The best order of 6 unequal ions on a ring

6 classical particles move on a circle of radius 1: 2 of kind A (charge q = 1), 1 of kind B (charge q = 2), 1 of kind C (charge q = 3), 1 of kind D (charge q = 4) and 1 of kind E (charge q = 9). A pair at chord distance r adds qq′/r. Find the order in the ground state, and enclose its energy E₀.

Bounds, including the cost of other orders, are rounded outwards (lower ones down, upper ones up), and the closest rival's energy down and its slack up. Percentages come from the printed bounds.

Clusters first. Each pair is best off diametrically opposite, which gives AA 1 × 0.5, AB 2 × 1, AC 2 × 1.5, AD 2 × 2, AE 2 × 4.5, BC 1 × 3, BD 1 × 4, BE 1 × 9, CD 1 × 6, CE 1 × 13.5, DE 1 × 18. So E₀ ≥ 72. The sum of a triple's three such pair energies has the minimum (certified as below) AAB 2.859 (×1), AAC 3.954 (×1), AAD 5.032 (×1), AAE 10.305 (×1), ABC 6.228 (×2), ABD 7.859 (×2), ABE 15.824 (×2), ACD 10.611 (×2), ACE 21.231 (×2), ADE 26.573 (×2), BCD 14.893 (×1), BCE 28.524 (×1), BDE 34.671 (×1), CDE 42.503 (×1). Each pair lies in 4 triples, and dividing the total by 4 gives E₀ ≥ 79.84. The 15 clusters of 4, divided by 6, give 86.16. The 6 clusters of 5, divided by 4, give 91.65.

In a fixed cyclic order a pair's angle θ stays between 0 and 2π, and with r = 2 sin(θ/2) its energy has a second derivative of at least (1/8)qq′. Under shifts δ with Σqδ = 0, the pairs' Taylor terms ½ × (1/8)qq′(δ − δ′)² add up to (5/4)Σqδ², as Σq = 20. So trial angles with net torques G (per radian) bound their whole order by E ≥ E_trial − Σ (1/5)G²/q. Take ABDCAE at 0, 39.6, 99.5, 167.5, 214.4, 287.7 degrees. For each later particle, a row gives the distance, the pair energy and the torque on that particle, each calculated from the angles.
A₁ | 0.677, 2.95213, 4.1 | 1.526, 2.62043, 1.109 | 1.988, 1.50897, 0.083 | 1.911, 0.52341, −0.081 | 1.18, 7.6284, −5.221
B₂ | 0.998, 8.01211, 6.953 | 1.797, 3.33923, 0.816 | 1.998, 1.00103, 0.023 | 1.657, 10.86236, −3.67
D₃ | 1.118, 10.72975, 7.954 | 1.686, 2.3727, 0.757 | 1.995, 18.04618, −0.647
C₄ | 0.796, 3.76933, 4.345 | 1.734, 15.57279, 4.477
A₅ | 1.194, 7.53863, 5.066
particle | G | slack
A₁ | 0.01 | 2.0×10⁻⁵
B₂ | −0.022 | 4.8×10⁻⁵
D₃ | −0.002 | 2.0×10⁻⁷
C₄ | 0.031 | 6.4×10⁻⁵
A₅ | −0.022 | 9.7×10⁻⁵
E₆ | 0.005 | 5.6×10⁻⁷
The rows' pair energies sum to 15.23334 + 23.21473 + 31.14863 + 19.34212 + 7.53863. The minimum for ABDCAE is therefore in [96.47722, 96.47746].

trial for ABDCAE | lower | upper | gap/E₀
equal spacing | 84 | 99 | 16%
equilibrium rounded to 5° | 96.28 | 96.51 | 0.24%
equilibrium rounded to 1° | 96.427 | 96.485 | 0.060%
equilibrium rounded to 0.1° | 96.47722 | 96.47746 | 0.00025%
Measured from the final upper bound, the cluster bounds leave 25%, 17%, 11% and 5.0%.

The closest rival, ACBDAE, taken at 0, 46.4, 100, 159.8, 212.7, 286.9, has the torques 0.002, −0.036, 0.028, 0.002, −0.005, 0.008, so it can't go below its energy less its slack, 96.4897 − 0.0002 = 96.4895. Certifying all 30 orders (up to rotation and reflection) at their equilibria, in interval arithmetic, took 0.05 s. The table has the lowest 14 and the highest two.
rank | order | spacings, each to the nearest degree | E, at least
1 | ABDCAE | 40, 60, 68, 47, 73, 72 | 96.47743
2 | ACBDAE | 46, 54, 60, 53, 74, 73 | 96.4897
3 | ABCDAE | 39, 54, 68, 53, 74, 72 | 96.5147
4 | ACADBE | 46, 44, 50, 62, 85, 73 | 96.5500
5 | ABEACD | 39, 84, 73, 47, 68, 50 | 96.5583
6 | ACBEAD | 44, 55, 85, 74, 53, 50 | 96.5618
7 | AADCBE | 31, 50, 68, 55, 85, 72 | 96.5692
8 | AACDBE | 30, 44, 68, 62, 85, 71 | 96.615
9 | ABEADC | 38, 83, 74, 53, 68, 44 | 96.620
10 | ABDACE | 39, 60, 50, 45, 94, 72 | 96.633
11 | AADBCE | 31, 50, 60, 55, 94, 72 | 96.664
12 | ABECAD | 38, 84, 94, 45, 50, 49 | 96.717
13 | ABCEAD | 37, 54, 94, 74, 53, 49 | 96.728
14 | ABDAEC | 37, 59, 53, 74, 93, 44 | 96.741
29 | AABCED | 28, 36, 53, 93, 101, 48 | 97.196
30 | AABDEC | 28, 36, 59, 102, 93, 43 | 97.227
The first equilibrium's energy is at most 96.47744. So 96.47743 ≤ E₀ ≤ 96.47744, and the ground state is ABDCAE. Any inequivalent order costs at least 0.012 more, about 0.012% of E₀.